Temple's bound for Li₂H₃⁸⁺ as a piece of the body-centred cubic lattice

Nuclei 1–5, of charges 3, 1, 3, 1, 1, are fixed at (0,2,0), (1,1,1), (2,0,0), (2,2,0) and (3,3,1), in units of 1.5/√3. An electron in ℝ³, at distances r₁, …, r₅ from them, has H = −½Δ − 3/r₁ − 1/r₂ − 3/r₃ − 1/r₄ − 1/r₅ in atomic units. We enclose its ground energy E from a trial function's mean ⟨H⟩ and variance σ².

Bounds are rounded outwards (lower ones down, upper ones up), and gaps come from the printed numbers. Each basis's ⟨H⟩ and Eckart's numerator are rounded up, and ρ and Eckart's denominator down.

The point group Cs makes the sites within {1,3} equivalent. The distances, which the sums use unrounded, are
site | to 1 | to 2 | to 3 | to 4 | to 5 | others' charge/distance, summed | ⟨H⟩ in its 1s orbital
1 | 0 | 1.5 | 2.45 | 1.73 | 2.87 | 2.82 | −7.32
2 | 1.5 | 0 | 1.5 | 1.5 | 2.45 | 5.07 | −4.98
4 | 1.73 | 1.5 | 1.73 | 0 | 1.5 | 4.80 | −4.84
5 | 2.87 | 2.45 | 2.87 | 1.5 | 0 | 3.16 | −3.54

The ground state has no node, so the group leaves it unchanged, and all trial functions below are invariant too. If ρ is at most the next level of that symmetry, then ⟨(H−E)(H−ρ)⟩ ≥ 0, so E ≥ ⟨H⟩ − σ²/(ρ − ⟨H⟩) once ⟨H⟩ < ρ. Birman–Schwinger with N Sturmian shells on each of the 5 sites and a bounded tail certifies these floors under the first three such levels:
N | lowest | second | third | time
2 | −12.6 | −7.03 | −6.78 | 20 ms
4 | −8.95 | −5.59 | −4.64 | 30 ms
6 | −7.96 | −5.37 | −4.51 | 70 ms
8 | −7.67 | −5.29 | −4.50 | 0.3 s
11 | −7.529 | −5.241 | −4.483 | 3.5 s
So take ρ = −5.25.

As a first trial function u, add up
3e^(−rᵢ²) + 10e^(−8rᵢ²) for i = 1,3;
e^(−r₂²).
With T = −½Δ and V = T − H, normalized u has ⟨T⟩ = 3.65, ⟨V⟩ = 10.77, ‖Tu‖² = 50.9, 2⟨Tu,Vu⟩ = 147.8 and ⟨V²⟩ = 171.9. So ⟨H⟩ is in [−7.13, −7.12] and σ² = ‖Hu‖² − ⟨H⟩² ≈ 50.9 − 147.8 + 171.9 − 50.7, from unrounded integrals, is at most 24.4, which gives E ≥ −7.13 − 24.4/1.87 ≥ −20.2.

Now give each site Gaussians with exponents 0.2×2.5ʲ, j = 0–31 for s, 1–10 for p, 1–6 for d and 2–4 for f, and keep their combinations of that symmetry; the interval integrals take 6.9 s. Temple uses the Ritz vector, and Lehmann's bound is Temple's maximized over the basis, which grows in j or in angular momentum, whichever gives the smaller σ². The split is the percentage of σ² within 0.04 of a site, from 0.04 to 0.4, and beyond 0.4 (uncertified).
basis | size | ⟨H⟩ | σ² ≤ | split | Temple | Lehmann | its gap/(−E)
s, j≤3 | 16 | −6.987 | 18.2 | 38/53/9 | −17.47 | −10.95 | 53%
s, j≤6 | 28 | −7.375 | 14.4 | 86/13/1 | −14.16 | −9.86 | 33%
s, j≤10 | 44 | −7.387 | 3.05 | 93/2/5 | −8.82 | −8.44 | 14%
s, j≤15 | 64 | −7.387 | 0.508 | 60/7/33 | −7.63 | −7.61 | 3.0%
s, j≤20 | 84 | −7.3876 | 0.240 | 15/14/71 | −7.500 | −7.463 | 1.0%
sp, j≤20 | 174 | −7.4244 | 0.0466 | 65/4/31 | −7.446 | −7.445 | 0.28%
sp, j≤25 | 194 | −7.42444 | 0.0201 | 18/9/73 | −7.4337 | −7.4312 | 0.091%
spd, j≤25 | 278 | −7.42602 | 0.00412 | 73/3/24 | −7.4280 | −7.4279 | 0.025%
spd, j≤31 | 302 | −7.426020 | 0.00135 | 17/9/74 | −7.42665 | −7.42656 | 0.0073%
spdf, j≤31 | 359 | −7.426071 | 0.000424 | 47/10/43 | −7.42627 | −7.42626 | 0.0025%
In the last row Temple's bound is 0.000424/2.18 ≈ 0.00019 under ⟨H⟩, and beats the Sturmian floor −7.529.

Raising the top exponent from 1907 to 186265 divides σ² by 6.0 and lifts Temple's bound by 1.2, while the unrounded ⟨H⟩ moves by 6×10⁻⁵. A missing cusp costs variance in proportion to (charge × ψ)² at the site. The best ψ has |ψ| = 2.0 at {1,3}, |ψ| = 0.16 at {2}, |ψ| = 0.091 at {4} and |ψ| = 0.0037 at {5}, which, counting every site, predicts shares of 100%, <1%, <1% and <1%; within 0.04 of the sites, the row s, j≤10 has 100%, <1%, <1% and <1%. In the row s, j≤3, Lehmann's vector cuts Temple's error, measured from −7.426071, 2.9-fold although only 42% of it is the wanted state; 49% is the last row's second Ritz state, at −5.20.

Leaving out some of the 359 functions moves the two unrounded bounds as follows:
left out | ⟨H⟩ rises by | Lehmann falls by
j>10 | 5.5×10⁻⁵ | 0.25
exponents up to 0.5 | 0.0013 | 0.0027
p | 0.011 | 0.012
d | 0.00090 | 0.0027
f | 5.2×10⁻⁵ | 0.00030
those on {1,3} | 1.1 | 0.81
those on {2} | 0.0014 | 0.0025
those on {4} | 0.00042 | 0.00087
those on {5} | 1.4×10⁻⁶ | 8.0×10⁻⁶

With ρ = −7.03 from N = 2, Temple's last gap would be 0.0011 in place of 0.00019. Ignoring symmetry, ρ couldn't exceed the first excited level, about −7.311 (uncertified), which would widen the gap at least 18-fold. Lehmann's method with two levels under ρ = −4.49 gives E ≥ −7.42621. Its floor for the second level of this symmetry, with the second Ritz value, puts that level in [−5.20489, −5.20426], which is [2.22118, 2.22195] above E. By Eckart's inequality, at most (⟨H⟩ − E)/(ρ − E) ≤ 0.00014/2.17 ≤ 6.5×10⁻⁵ of the last Ritz vector's squared norm lies outside the true state. Altogether −7.42621 ≤ E ≤ −7.426071.